Temple and Schur bounds for Fe₄ as a sulfide-bridged chain

Sites 1, 4 are Fe³⁺ (s = 5/2); sites 2, 3 are Fe²⁺ (s = 2). H = Σ J Sᵢ·Sⱼ over 3 bonds (model values, cm⁻¹):
J = 250 on 3–4
J = 200 on 1–2
J = 50 on 2–3
Bound E(S), the lowest energy of total spin S, and find the ground state's spin.

Bounds are rounded outwards (lower ones down, upper ones up), and the squared elements w and the terms of Schur's sum are rounded up. Errors and differences come from the printed numbers.

With S(…) summing spins, H is H₀ = 200 S₁·S₂ + 250 S₃·S₄ plus V = 50 S₂·S₃. If S(1,2) and S(3,4) have spins a and b, H₀ has Kambe's levels ε = 100 a(a+1) + 125 b(b+1) − 3318.75. Also 50 S₂·S₃ ≥ −50×2×(2 + 1) = −300.

By Weyl, a sector's nth level is at least its nth ε − 300; ρ is this bound for n = 2. Its first Kambe state has ⟨H⟩ = η ≥ E, where each bond of V adds J × projection factors × the dot product of the groups it joins. V's squared elements w to other states follow from 6j symbols, and only nonzero ones are listed. Temple gives E ≥ η − Σw/(ρ − η) if η < ρ. The Schur complement gives E ≥ L if L < ρ and Σ w/(ε − 300 − L) ≤ η − L.

S = 0, 5 multiplets: (a, b) = (1/2, 1/2) at ε = −3150, (3/2, 3/2) at −2475, (5/2, 5/2) at −1350, (7/2, 7/2) at 225, …
  η = −3150 + 50×(−4/3)×(−4/3)×(−3/4) = −9650/3, between −3216.67 and −3216.66, and ρ = −2775.
  To (3/2, 3/2) at −2475: w = 50²×98/9 < 27223
  Temple: E ≥ −3216.67 − 27223/441.66 ≥ −3278.4.
  Schur: L = −3271.5 works, as 27223/496.5 ≤ 54.83 ≤ 54.83.

S = 1, 13 multiplets: (a, b) = (1/2, 1/2) at ε = −3150, (3/2, 1/2) at −2850, (1/2, 3/2) at −2775, (3/2, 3/2) at −2475, …
  η = −3150 + 50×(−4/3)×(−4/3)×(1/4) = −28150/9, between −3127.78 and −3127.77, and ρ = −3150.
  To (3/2, 1/2) at −2850: w = 50²×224/81 < 6914
  To (1/2, 3/2) at −2775: w = 50²×224/81 < 6914
  To (3/2, 3/2) at −2475: w = 50²×490/81 < 15124
  Temple fails, as η ≥ ρ.
  Schur: L = −3259.6 works, as 6914/109.6 + 6914/184.6 + 15124/484.6 ≤ 63.09 + 37.46 + 31.21 = 131.76 ≤ 131.82.

S = 2, 18 multiplets: (a, b) = (3/2, 1/2) at ε = −2850, (1/2, 3/2) at −2775, (3/2, 3/2) at −2475, (5/2, 1/2) at −2350, …
  η = −2850 + 50×(2/15)×(−4/3)×(3/4) = −8570/3, between −2856.67 and −2856.66, and ρ = −3075.
  To (1/2, 3/2) at −2775: w = 50²×49/9 < 13612
  To (3/2, 3/2) at −2475: w = 50²×28/225 < 311.2
  To (5/2, 1/2) at −2350: w = 50²×64/25 = 6400
  To (5/2, 3/2) at −1975: w = 50²×98/25 = 9800
  Temple fails, as η ≥ ρ.
  Schur: L = −3130 works, as 13612/55 + 311.2/355 + 6400/480 + 9800/855 ≤ 247.5 + 0.88 + 13.34 + 11.47 = 273.19 ≤ 273.33.

Diagonalization certifies −3252.376 ≤ E(0) ≤ −3252.375. Errors from that upper end, relative to η − E ≈ −3216.66 + 3252.375 = 35.715, with Schur and Ritz keeping the lowest Kambe states exactly:
  Weyl: ≥ −3450 (553%)
  Temple: ≥ −3278.4 (73%)
  1 state: ≥ −3271.5 (54%), ≤ −3216.66 (100%)
  2 states: ≥ −3252.456 (0.23%), ≤ −3251.85 (1.5%)
  3 states: ≥ −3252.376 (<0.01%), ≤ −3252.373 (<0.01%)
Second-order perturbation theory, −3216.66 − 27223/675 ≈ −3257.0, is too low by 13% of η − E.

For other spins Weyl gives E(3) ≥ −2775 from (3/2, 3/2), E(4) ≥ −2275 from (5/2, 3/2), E(5) ≥ −1650 from (5/2, 5/2), and no less for the rest. That leaves S = 0 and 1 open. With every sector diagonalized, E(0) ≤ −3252.375 and any other spin has E ≥ −3193.05, so 0 is lowest, by at least 59.325 cm⁻¹.